Two-dimensional H in a strip of width 3: a lower bound from the local energy, built term by term

An electron moves in the xz plane at distance r from a charge 1 fixed at the origin, and at distance ρ from the z axis. A hard wall confines it to ρ ≤ 1.5. E is the ground-state energy. In atomic units
  H = −∇²/2 + V, with V = −1/r.
A large variational calculation gives E ≈ −1.96114 (computed). The task is to prove a lower bound without a basis set.

The configurations are 0 ≤ ρ ≤ r with ρ ≤ 1.5. The lowest state is unique and has no nodes, so it is a function of r and ρ². With Δ = ∇², off the axis,
  |∇r|² = 1, |∇ρ|² = 1, ∇r·∇ρ = ρ/r, Δr = 1/r, Δρ = 0.

The local energy of φ = exp(−S) is
  W = Hφ/φ = V + ΔS/2 − |∇S|²/2.
For any state ψ of this form, integration by parts gives ⟨ψ|H − W|ψ⟩ = ∫|∇ψ − ψ∇φ/φ|²/2 ≥ 0, so E ≥ inf W (Barta's inequality). Here S must be finite inside the region. It may have cusps, but no kink across a line, which would add a delta function to W. W is concave in the coefficients of S, so optimizing them is a convex problem with one constraint for each configuration, and only a few constraints are active. Adding a multiple of f to S changes W at the rate Δf/2 − ∇S·∇f. It can raise the best bound by at most its coefficient times the sum of these rates, weighted by the active constraints' Lagrange multipliers. Limits are for ε → 0⁺. Where W diverges, the constraint is that its leading coefficient is not negative, and the rates are those of that coefficient. The rates use the printed coefficients. Multipliers and optimized values are only computed. The multipliers add up to 1, apart from those where W diverges, and negligible ones are left out. “Proved” means that W ≥ the bound, with its denominators cleared, was verified rigorously for all configurations by Bernstein subdivision. Proved bounds are rounded down, and the gaps and their percentages come from the bounds and E as printed.

Start with S = αr + β ln(2.25 − ρ²), for which
  W = (α − 2)/(2r) − α²/2 − β/(2.25 − ρ²) + 2αβρ²/(r(2.25 − ρ²)) − 2(β² + β)ρ²/(2.25 − ρ²)².
With β = 0 and α = 2, E ≥ −2 is proved, which leaves a gap of 0.039 to the computed E.
W is then constant, so every configuration is active.

Each new term comes from a scan of simple ones, with constants sized from the variational wave function. Every candidate in turn is added, with all the coefficients roughly optimized, and one is picked by how much of the gap it closes, with a penalty for a long Δf. The other candidates shown are sampled afterwards, favouring those that gain, but leaving out any that beat it or nearly tie. Pairs of the candidates shown are tried too, though some may be skipped. A pair is kept only if it looks clearly better than those tried that include the term picked and have no tiny coefficient. The search also tries dropping a term that it added earlier, or changing any constant in it. These tries are reported only when they are adopted.

Round 1. About 55 candidates are tried for a term γf, including these:
  f = ρ²/(0.3 + r²), Δf = 2/(0.3 + r²) − 12ρ²/(0.3 + r²)² + 8r²ρ²/(0.3 + r²)³.
  f = rρ²/(0.1 + r²), Δf = 2r/(0.1 + r²) + 5ρ²/(r(0.1 + r²)) − 16rρ²/(0.1 + r²)² + 8r³ρ²/(0.1 + r²)³.
  f = ρ², Δf = 2.
  f = ρ⁴/(1 + r)⁴, Δf = 12ρ²/(1 + r)⁴ − 36ρ⁴/(r(1 + r)⁵) + 20ρ⁴/(1 + r)⁶.
With all the coefficients optimized again:
  f | best γ | bound
  ρ²/(0.3 + r²) | no gain (meaning under about 1% of what is left to gain)
  rρ²/(0.1 + r²) | no gain
  ρ² | −0.20 | −1.991
  ρ⁴/(1 + r)⁴ | no gain
Keep ρ², so that S = αr + β ln(2.25 − ρ²) + γρ².
With γ = −0.2, β = −0.47 and α = 2, E ≥ −1.993 is proved, which leaves a gap of 0.032.
At the optimum, the active constraints are:
  (1) r = 0.105, ρ = 0.105 (perpendicular to the axis): multiplier 0.42
  (2) r = 1/ε, ρ = 0 (far away, along the axis): W → −α²/2 − 4β/9 + γ, multiplier 0.4
  (3) r = 0.97, ρ = 0.97 (perpendicular to the axis): multiplier 0.18
Constraint (1) lies on r = ρ, where
  W = (α − 2)/(2ρ) + γ − 4β/(9 − 4ρ²) − 32βρ²/(9 − 4ρ²)² − (α + 2γρ − 8βρ/(9 − 4ρ²))²/2.

Round 2. About 55 candidates are tried for a term δf, including these:
  f = ρ⁴/(1 + r)⁴.
  f = ρ⁴/(0.5 + r)⁴, Δf = 12ρ²/(0.5 + r)⁴ − 36ρ⁴/(r(0.5 + r)⁵) + 20ρ⁴/(0.5 + r)⁶.
  f = ρ⁴/(1 + r), Δf = 12ρ²/(1 + r) − 9ρ⁴/(r(1 + r)²) + 2ρ⁴/(1 + r)³.
  f = ln(1 + r), Δf = 1/(r(1 + r)) − 1/(1 + r)².
  f = ρ²/(r(1 + r)), Δf = 2/(r(1 + r)) − 3ρ²/(r³(1 + r)) − 3ρ²/(r²(1 + r)²) + 2ρ²/(r(1 + r)³).
  f = ρ⁴/(1 + r)³, Δf = 12ρ²/(1 + r)³ − 27ρ⁴/(r(1 + r)⁴) + 12ρ⁴/(1 + r)⁵.
With all the coefficients optimized again:
  f | rates at (1), (2), (3) | weighted sum | best δ | bound
  ρ⁴/(1 + r)⁴ | 0.027, 0, −0.31 | −0.044 | −0.11 | −1.989
  ρ⁴/(0.5 + r)⁴ | 0.20, 0, −0.92 | −0.082 | −0.010 | −1.991
  ρ⁴/(1 + r) | 0.047, 0, −1.8 | −0.30 | −0.049 | −1.985
  ln(1 + r) | 2.1, 0, −1.0 | 0.70 | no gain
  ρ²/(r(1 + r)) | −7.1, 0, −1.1 | −3.2 | no gain
  ρ⁴/(1 + r)³ | 0.033, 0, −0.60 | −0.094 | −0.082 | −1.988
Keep ρ⁴/(1 + r), so that S = αr + β ln(2.25 − ρ²) + γρ² + δρ⁴/(1 + r).
With δ = −0.05, γ = −0.37, β = −0.88 and α = 2, E ≥ −1.987 is proved, which leaves a gap of 0.026.
At the optimum, the active constraints are:
  (1) r = 0.223, ρ = 0.223 (perpendicular to the axis): multiplier 0.9
  (2) r = 1/ε, ρ = 0 (far away, along the axis): W → −α²/2 − 4β/9 + γ, multiplier 0.07
  (3) r = 1.1, ρ = 1.1 (perpendicular to the axis): multiplier 0.03

Round 3. About 55 candidates are tried for a term ηf, including these:
  f = r²/(0.5 + r), Δf = 4/(0.5 + r) − 5r/(0.5 + r)² + 2r²/(0.5 + r)³.
  f = ρ²/(0.3 + r²).
  f = ρ⁴/(1 + r)², Δf = 12ρ²/(1 + r)² − 18ρ⁴/(r(1 + r)³) + 6ρ⁴/(1 + r)⁴.
  f = ln(0.2 + r), Δf = 5/(r(1 + 5r)²).
  f = rρ², Δf = 2r + 5ρ²/r. It makes ε²W → −2η² at r = 1/ε + 1, ρ = 1, so η = 0.
  f = ρ⁴/r³, Δf = 12ρ²/r³ − 15ρ⁴/r⁵.
With all the coefficients optimized again:
  f | rates at (1), (2), (3) | weighted sum | best η | bound
  r²/(0.5 + r) | 0.78, −2, −2.2 | 0.50 | 0.0034 | −1.9838
  ρ²/(0.3 + r²) | −1.5, 0, −1.7 | −1.4 | −0.011 | −1.9734
  ρ⁴/(1 + r)² | 0.094, 0, −2.0 | 0.025 | 0.20 | −1.9807
  ln(0.2 + r) | −2.2, 0, −2.2 | −2.0 | −0.00068 | −1.9841
  ρ⁴/r³ | −8.7, 0, −4.3 | −8.0 | −0.00068 | −1.9828
Keep ρ²/(0.3 + r²), so that S = αr + β ln(2.25 − ρ²) + γρ² + δρ⁴/(1 + r) + ηρ²/(0.3 + r²).
With η = −0.01, δ = −0.11, γ = −0.386, β = −0.991 and α = 2.004, E ≥ −1.9741 is proved, which leaves a gap of 0.013.
At the optimum, the active constraints are:
  (1) r = 0.196, ρ = 0.124 (at 39° to the axis): multiplier 0.707
  (2) r = 0.61, ρ = 0.61 (perpendicular to the axis): multiplier 0.29
  (3) r = 1.25, ρ = 1.25 (perpendicular to the axis): multiplier 0.003
  (4) r = 1.5, ρ = 1.5 − ε (at the wall, perpendicular to the axis): ε²W → −β²/2 − β/2, multiplier 0.032

Round 4. About 50 candidates are tried for a term ζf, including these:
  f = r²/(0.2 + r), Δf = 4/(0.2 + r) − 5r/(0.2 + r)² + 2r²/(0.2 + r)³.
  f = ρ⁶/r⁵, Δf = 30ρ⁴/r⁵ − 35ρ⁶/r⁷.
  f = r²/(1 + r), Δf = 4/(1 + r) − 5r/(1 + r)² + 2r²/(1 + r)³.
  f = ρ⁴/(0.3 + r²), Δf = 12ρ²/(0.3 + r²) − 20ρ⁴/(0.3 + r²)² + 8r²ρ⁴/(0.3 + r²)³.
With all the coefficients optimized again:
  f | rates at (1), (2), (3), (4) | weighted sum | best ζ | bound
  r²/(0.2 + r) | 1.0, −1.1, −3.8, 0 | 0.38 | 0.0036 | −1.9721
  ρ⁶/r⁵ | 6.4, −6.2, −6.3, 0 | 2.7 | no gain
  r²/(1 + r) | 0.75, −0.55, −3.1, 0 | 0.36 | 0.0087 | −1.9708
  ρ⁴/(0.3 + r²) | 0.23, −1.1, −10, 0 | −0.19 | −0.0028 | −1.9730
Keep r²/(1 + r), so that S = αr + β ln(2.25 − ρ²) + γρ² + δρ⁴/(1 + r) + ηρ²/(0.3 + r²) + ζr²/(1 + r).
With ζ = 0.009, η = −0.01, δ = −0.11, γ = −0.39, β = −0.9946 and α = 2, E ≥ −1.9713 is proved, which leaves a gap of 0.010.
The search went further, but those steps are left out, as each gained little or was not proved.

In all, S = 2r − 0.9946 ln(2.25 − ρ²) − 0.39ρ² − 0.11ρ⁴/(1 + r) − 0.01ρ²/(0.3 + r²) + 0.009r²/(1 + r)
gives E ≥ −1.9713. The gap is 26% of the first one. Optimized, all the terms give −1.9708, and leaving out one that was added earlier would give:
  without ρ²: −2.000
  without ρ⁴/(1 + r): −1.991
  without ρ²/(0.3 + r²): −1.984